The best shape of cluster for the periodic Anderson model on the square bilayer at n = 2

Spin-½ electrons move on an infinite two-dimensional lattice with sites A and B in each cell. Each site i also has a second orbital, labelled i′. Each cell's bonds, with the far end's cell offset in brackets, are of two types:
  α: A–A(1,0), B–B(1,0), A–A(0,1), B–B(0,1), with t = 1
  β (between the layers): A–B, with t = 0.7
Each site has five bonds.

  H = −Σ_bonds t T_ij + Σ_sites [U₂ d_i′ + ε′ n_i′ − v T_ii′],

with T_ij = Σ_σ (c†_iσ c_jσ + h.c.), n_i = n_i↑ + n_i↓ and d_i = n_i↑ n_i↓. Here U₂ = 8, ε′ = −2 and v = 2. There are n = 2 electrons per site, or 4 per cell, and e is the ground-state energy per site.

Which of these clusters of four sites gives the highest lower bound on e? Sites are named by position, so B10 is site B of cell (1,0).
  (a) A00 B00 A01 A11
  (b) A00 B00 A01 A10
  (c) A00 B00 A01 B10
  (d) A00 B00 A01 B01

Bounds are rounded outwards (lower ones down, upper ones up). Gaps come from the printed numbers.

Averaging a ground state over the lattice's symmetries keeps its energy and gives equivalent terms equal means. All sites are equivalent. So if a cluster operator h has the same total coefficient, for each type of term, as one cell of H − μ Σ (n_i + n_i′), then 2e − 4μ = ⟨h⟩, which is at least the lowest level λ of h over all sectors of particle number and Sᶻ. Each bound has its own best μ, and a cluster's means refer to a mixture of the lowest states of h with the right density. A cell has four α bonds and one β bond, so with the sites numbered as listed, equal weights are:
cluster | bonds | shape | weight of a bond (α, β) | of a site
(a) | α 13 34, β 12 | path | 2, 1 | 1/2
(b) | α 13 14, β 12 | star | 2, 1 | 1/2
(c) | α 13 24, β 12 | path | 2, 1 | 1/2
(d) | α 13 24, β 12 34 | 4-ring | 2, 1/2 | 1/2

Upper bounds come from trial states. Uncorrelated sites, filled at random so as to minimize just the on-site terms, have energy about −4.6468. A Hartree–Fock state in a doubled cell (local spins up to 0.33 per orbital, hardly any net spin) gives e ≤ −4.8895. Separate strips holding 3/5 of the bonds, in matrix-product states of bond dimension 120, give e ≤ −4.9720. A gap is the distance from a lower bound to −4.9720, relative to the energy −4.6468 + 4.9720 = 0.3252 gained over the uncorrelated sites.

Each bound is at its best μ. N lists the particle numbers in one optimal mixture, with uncertified probabilities.
cluster | equal weights | optimized weights | gap | N | seconds
(a) | −6.4519 | −6.1401 | 359% | 7 (0.007), 8 (0.986), 9 (0.007) | 27
(b) | −6.4161 | −5.9026 | 286% | 7 (0.024), 8 (0.952), 9 (0.024) | 15
(c) | −6.7561 | −6.7512 | 547% | 8 | 9
(d) | −6.7072 | −6.7072 | 534% | 8 | 3

Cluster (b) is best either way. More bonds do not settle it: (d) has 4, against 3 in (b). Reweighting helps (b) most, by 0.5135.

The weights of (c), at μ = 0.77, round to
  h = −3.32(T_11′ + T_22′)/2 − 0.68(T_33′ + T_44′)/2 − 4(T_13 + T_24)/2 − 0.7 T_12 + 15.49(d_1′ + d_2′)/2 + 0.51(d_3′ + d_4′)/2 − 5.54(n_1′ + n_2′)/2 − 0.89(n_1 + n_2)/2 − 0.65(n_3 + n_4)/2.
With 0, 1, 2, … electrons the lowest levels are about 0.00, −4.17, −8.13, −11.34, −14.15, −15.31, −16.41, −16.51, −16.582, −16.29, −15.98, −15.12, −14.11, −11.89, −9.18, −3.73, 1.84. The proved minimum gives e ≥ [−16.5823 + 0.77 × 4]/2 ≥ −6.7512.

The weights of (a), at μ = 0.56, round to
  h = −1.23 T_11′ − 0.03 T_22′ − 2.59 T_33′ − 0.15 T_44′ − 2.4 T_13 − 1.6 T_34 − 0.7 T_12 + 5.05 d_1′ − 0.02 d_2′ + 10.64 d_3′ + 0.33 d_4′ − 1.62 n_1′ + 0.01 n_2′ − 3.43 n_3′ − 0.08 n_4′ − 0.33 n_1 − 0.09 n_2 − 0.58 n_3 − 0.12 n_4.
The levels are about 0.00, −5.51, −10.10, −12.35, −13.76, −14.17, −14.43, −14.517, −14.520, −14.520, −14.43, −14.19, −13.82, −12.21, −8.88, −4.57, 3.52. The proved minimum gives e ≥ [−14.5201 + 0.56 × 4]/2 ≥ −6.1401.

For (b), at μ = 0.41, h is the sum over rows of the coefficient times the average of the operators.
operators | equal share | mean at equal shares (uncertified) | optimized coefficient, rounded
T_ii′, total −4:
  T_11′ | 1/4 | 0.64 | −3.77
  T_22′ | 1/4 | 1.74 | 0
  T_33′, T_44′ | 1/2 | 1.20 | −0.23
d_i′, total 16:
  d_1′ | 1/4 | 0.03 | 14.99
  d_2′ | 1/4 | 0.07 | 0
  d_3′, d_4′ | 1/2 | 0.05 | 1.01
n_i′, total −4.82:
  n_1′ | 1/4 | 0.96 | −4.47
  n_2′ | 1/4 | 0.83 | 0
  n_3′, n_4′ | 1/2 | 0.89 | −0.35
n_i, total −0.82:
  n_1 | 1/4 | 1.02 | −0.74
  n_2 | 1/4 | 1.17 | 0
  n_3, n_4 | 1/2 | 1.12 | −0.08
The terms that leave no choice add −4(T_13 + T_14)/2 − 0.7 T_12.
The levels are about 0.00, −7.18, −12.27, −12.91, −13.15, −13.35, −13.440, −13.446, −13.446, −13.446, −13.442, −13.38, −13.04, −12.68, −11.62, −7.01, 4.72. The proved minimum gives e ≥ [−13.4457 + 0.41 × 4]/2 ≥ −5.9029. A separate certificate, not shown, has less rounded coefficients, and its own minimum over all particle numbers gives −5.9026. Equal weights let ⟨T_22′⟩ exceed ⟨T_11′⟩ by 1.10, and the optimum brings both to about 1.07.

The gap 0.9306 of (b) splits among the terms of H by the difference of their uncertified means:
term | coefficient per site | mean in the bound | in the best trial state | part of the gap
T_ii′ | −2 | 1.070 | 1.606 | −1.072
T_ij on α bonds | −2 | 1.091 | 0.254 | 1.674
T_ij on β bonds | −0.35 | 0.413 | 0.324 | 0.031
d_i′ | 8 | 0.046 | 0.069 | 0.184
n_i′ | −2 | 0.902 | 0.845 | 0.114

Two shapes can share H, each adding its own λ. Pairing (b) with (a) gains nothing at this precision. No other pair was tried.

Result: −5.9026 ≤ e ≤ −4.9720, a gap of 286%. The lower bound comes from the separate certificate for cluster (b). The best mean-field energy found, −4.8895, is too high by 0.0825 to 1.0131.

With U₂ tripled, the optimized bounds become (a) −5.9059, (b) −5.6470, (c) −6.5452 and (d) −6.4946, so the lead is unchanged.